Moment hierarchy for the spin-1/2 anisotropic XY model on a modulated triangular lattice, J = (0.5, 0.3, −1), η = −0.5

Spins 1/2 with Pauli matrices X, Y, Z sit on an infinite triangular lattice with a periodic pattern of couplings. Its 2D cell has two sites (A, B), and A(1,0) is A shifted by (1,0) cells. Each cell's six bonds form three symmetry classes:
class 1, J₁ = 0.5: A–A(1,0) (making chains)
class 2, J₂ = 0.3: B–B(1,0) (making chains)
class 3, J₃ = −1: A–B, A–B(1,0), A–B(0,1), A–B(1,1) (making a connected net)
H = Σ J (XᵢXⱼ + η YᵢYⱼ) counts each bond once, with η = −0.5. Bound the ground-state energy per site, e.

Bounds and proved ranges are rounded outwards (lower ends down, upper ends up). Gaps and percentages come from the printed numbers.

Let x₁, x₂, x₃ be the means of ⟨XX⟩ over each class and y₁, y₂, y₃ those of ⟨YY⟩ over each class. Then e = 0.25 x₁ + 0.15 x₂ − 2x₃ − 0.125 y₁ − 0.075 y₂ + y₃. Squares give a first bound. Products are symmetrized, so that anticommuting strings cancel, and a string outside H is bounded by ±1.
Call A site 0 and A(1,0), A(−1,0), B, B(1,0), B(0,1), B(1,1) sites 1 to 6, with T₁ = X₀X₁+X₀X₂, T₂ = X₀X₃+X₀X₄+X₀X₅+X₀X₆, T₃ = Y₀Y₁+Y₀Y₂ and T₄ = Y₀Y₃+Y₀Y₄+Y₀Y₅+Y₀Y₆. For V = −4.91 − 0.27 T₁ + T₂ + 0.18 T₃ − 0.61 T₄,
  0 ≤ V² = 24.1081 + 2.6514 T₁ − 9.82 T₂ − 1.7676 T₃ + 5.9902 T₄ + 0.0729 T₁² − 0.54 T₁T₂ − 0.0972 T₁T₃ + 0.3294 T₁T₄ + T₂² + 0.36 T₂T₃ − 1.22 T₂T₄ + 0.0324 T₃² − 0.2196 T₃T₄ + 0.3721 T₄².
On average T₁ = 2x₁, T₂ = 4x₃, T₃ = 2y₁, T₄ = 4y₃, T₁² ≤ 4, T₁T₂ ≥ −4 + 4x₃, T₁T₃ ≥ −2, T₁T₄ = 0, T₂² ≤ 12 + 4x₂, T₂T₃ = 0, T₂T₄ ≥ −4, T₃² ≤ 4, T₃T₄ ≥ −4 + 4y₃ and T₄² ≤ 12 + 4y₂, so 5.3028 x₁ + 4x₂ − 41.44 x₃ − 3.5352 y₁ + 1.4884 y₂ + 23.0824 y₃ ≥ −49.1073.
Call B site 0 and B(1,0), B(−1,0), A, A(−1,0), A(0,−1), A(−1,−1) sites 1 to 6, with T₁ = X₀X₁+X₀X₂, T₂ = X₀X₃+X₀X₄+X₀X₅+X₀X₆, T₃ = Y₀Y₁+Y₀Y₂ and T₄ = Y₀Y₃+Y₀Y₄+Y₀Y₅+Y₀Y₆. For V = −4.23 + T₂ + 0.6 T₃ − 0.27 T₄,
  0 ≤ V² = 17.8929 − 8.46 T₂ − 5.076 T₃ + 2.2842 T₄ + T₂² + 1.2 T₂T₃ − 0.54 T₂T₄ + 0.36 T₃² − 0.324 T₃T₄ + 0.0729 T₄².
On average T₂ = 4x₃, T₃ = 2y₂, T₄ = 4y₃, T₂² ≤ 12 + 4x₁, T₂T₃ = 0, T₂T₄ ≥ −4, T₃² ≤ 4, T₃T₄ ≥ −4 + 4y₃ and T₄² ≤ 12 + 4y₁, so 4x₁ − 33.84 x₃ + 0.2916 y₁ − 10.152 y₂ + 7.8408 y₃ ≥ −35.6637.
Multiplying by 0.03771 and 0.01292 and adding gives e ≥ −2.31262 + R, with the remainder R = −0.00165 x₁ − 0.00084 x₂ − 0.00009 x₃ + 0.00455 y₁ + 0.00004 y₂ + 0.02826 y₃ (rounded away from zero). Since x₁ ≤ 1, x₂ ≤ 1, x₃ ≤ 1, y₁ ≥ −1, y₂ ≥ −1 and y₃ ≥ −1, R ≥ −0.03543. So e ≥ −2.3481.

Any state bounds e from above. These repeat a unit along the given cell vectors, perhaps with commuting or disjoint gates on top, so that interval arithmetic can evaluate them on the infinite lattice.
optimized unit | repeated by | e ≤
two unentangled spins | (1,0) (0,1) | −1.6 + 10⁻⁶
two spins with 6 commuting gates exp(−iθSᶻSᶻ), one a bond, in local axes | (1,0) (0,1) | −1.6647
one 16-site cluster | (3,1) (2,−2) | −1.6498
one 16-site cluster joined by three 4-site gates | (3,1) (2,−2) | −1.6673

The matrix ⟨P†Q⟩ over any list of operators is positive semidefinite in every state. A ground state averaged over symmetries keeps its energy, so entries can be equated under translations and 4 point operations, and many vanish or coincide by spin symmetries and time reversal. Optimizing over the remaining entries, or moments, is a semidefinite program, whose dual certificate is verified in interval arithmetic. Lists are centred on A and B, with 1 included, and reach is the sum of an operator's sites' distances from the centre, in bonds. For example, with A, A(1,0), B, A(−1,0) as sites 0 to 3, the matrix's real part includes
P \ Q | X₀ | X₁ | X₂ | iZ₀Y₂ | iZ₀Y₃
X₀ | 1 | x₁ | x₃ | y₃ | y₁
X₁ | x₁ | 1 | ⟨X₁X₂⟩ | 0 | 0
X₂ | x₃ | ⟨X₁X₂⟩ | 1 | −⟨Z₀Z₂⟩ | 0
iZ₀Y₂ | y₃ | 0 | −⟨Z₀Z₂⟩ | 1 | y₃
iZ₀Y₃ | y₁ | 0 | 0 | y₃ | 1

rung | operators added (how many at each centre) | moments | e ≥ | relative gap to −1.6673 | seconds
1 | X, Y, Z to reach 1 (21+21); H's own bond strings to reach 1 (12+12) | 30 | −1.8311 | 9.8% | <0.1
2 | X, Y, Z to reach 2 (57+57); H's own bond strings to reach 2 (24+24) | 149 | −1.8207 | 9.2% | <0.1
3 | other Pauli strings on bonds to reach 1 (42+42) | 173 | −1.7089 | 2.5% | 0.1
4 | products of spins two steps apart to reach 2 (189+189) | 1377 | −1.6907 | 1.4% | 2
5 | X, Y, Z to reach 3 (111+111); H's own bond strings to reach 3 (60+60); other Pauli strings on bonds to reach 2 (84+84); three-spin products to reach 2 (405+405) | 4109 | −1.6764 | 0.55% | 30
Three-spin products live on connected triples.

Starting from rung 4's −1.6907, each group of operators is either dropped or extended by one shell, and the extensions' gains were used to choose rung 5:
operators | e ≥ if dropped | next reach (how many) | moments | e ≥ if extended
X, Y, Z | −1.6944 | 3 (111+111) | 1461 | −1.6861
H's own bond strings | −1.6965 | 3 (60+60) | 1871 | −1.6891
other Pauli strings on bonds | −1.7030 | 2 (84+84) | 1581 | −1.6891
products of spins two steps apart | −1.7089 | not run | – | –
three-spin products | absent | 2 (405+405) | 1581 | −1.6797
Dropping products of spins two steps apart costs most, 0.0182 or 78% of that rung's gap. Of the extensions that were run, that of three-spin products gains most, 0.011 or 47% of that rung's gap.

Rung 5 raises the −2.3481 worked out above to −1.6764, with a separate certificate that isn't printed. So −1.6764 ≤ e ≤ −1.6673, which is 0.0673 to 0.0764 below the unentangled state's −1.6. Diagonalizing 16 sites with periods (3,1) (2,−2) gives an uncertified −1.6745. Minimizing and maximizing a mean under rung 4 and e ≤ −1.6673 bounds it too.
symmetry-averaged mean | rung 5, uncertified | best trial state | proved range
x₁ | 0.895 | 0.932 | 0.569 to 0.971
x₂ | 0.899 | 0.934 | 0.582 to 0.972
x₃ | 0.920 | 0.947 | not run
y₁ | 0.102 | 0.072 | not run
y₂ | 0.085 | 0.042 | not run
y₃ | −0.175 | −0.134 | −0.412 to −0.093
XX on A–A(0,1) (2 steps) | 0.898 | not run | 0.622 to 0.974
XX on A–B(−1,0) (2 steps) | 0.893 | not run | 0.525 to 0.971
XX on A–B(0,−1) (3 steps) | 0.897 | not run | 0.595 to 0.982
XX on A–B(−2,0) (3 steps) | 0.900 | not run | not run
XX on A–A(0,2) (4 steps) | 0.905 | not run | not run

At other values of η, rung 4 and a state with commuting gates, its repeating unit and angles chosen afresh for each row, give these bounds, beside some of the rung's uncertified means:
η | e ≥ | e ≤ | relative gap | y₁ | y₂ | y₃ | XX on A–A(0,1)
−1.1 | −2.7855 | −2.7539 | 1.1% | 0.92 | 0.92 | −0.94 | 0.06
−0.9 | −2.3444 | −2.2959 | 2.1% | 0.88 | 0.87 | −0.90 | 0.10
−0.7 | −1.9333 | −1.8487 | 4.6% | 0.76 | 0.75 | −0.80 | 0.21
−0.3 | −1.6264 | −1.6226 | 0.23% | 0.04 | 0.03 | −0.09 | 0.97
−0.1 | −1.6026 | −1.6024 | 0.012% | 0.01 | 0.01 | −0.02 | 1.00
0.3 | −1.6231 | −1.6202 | 0.18% | −0.01 | −0.01 | 0.08 | 0.98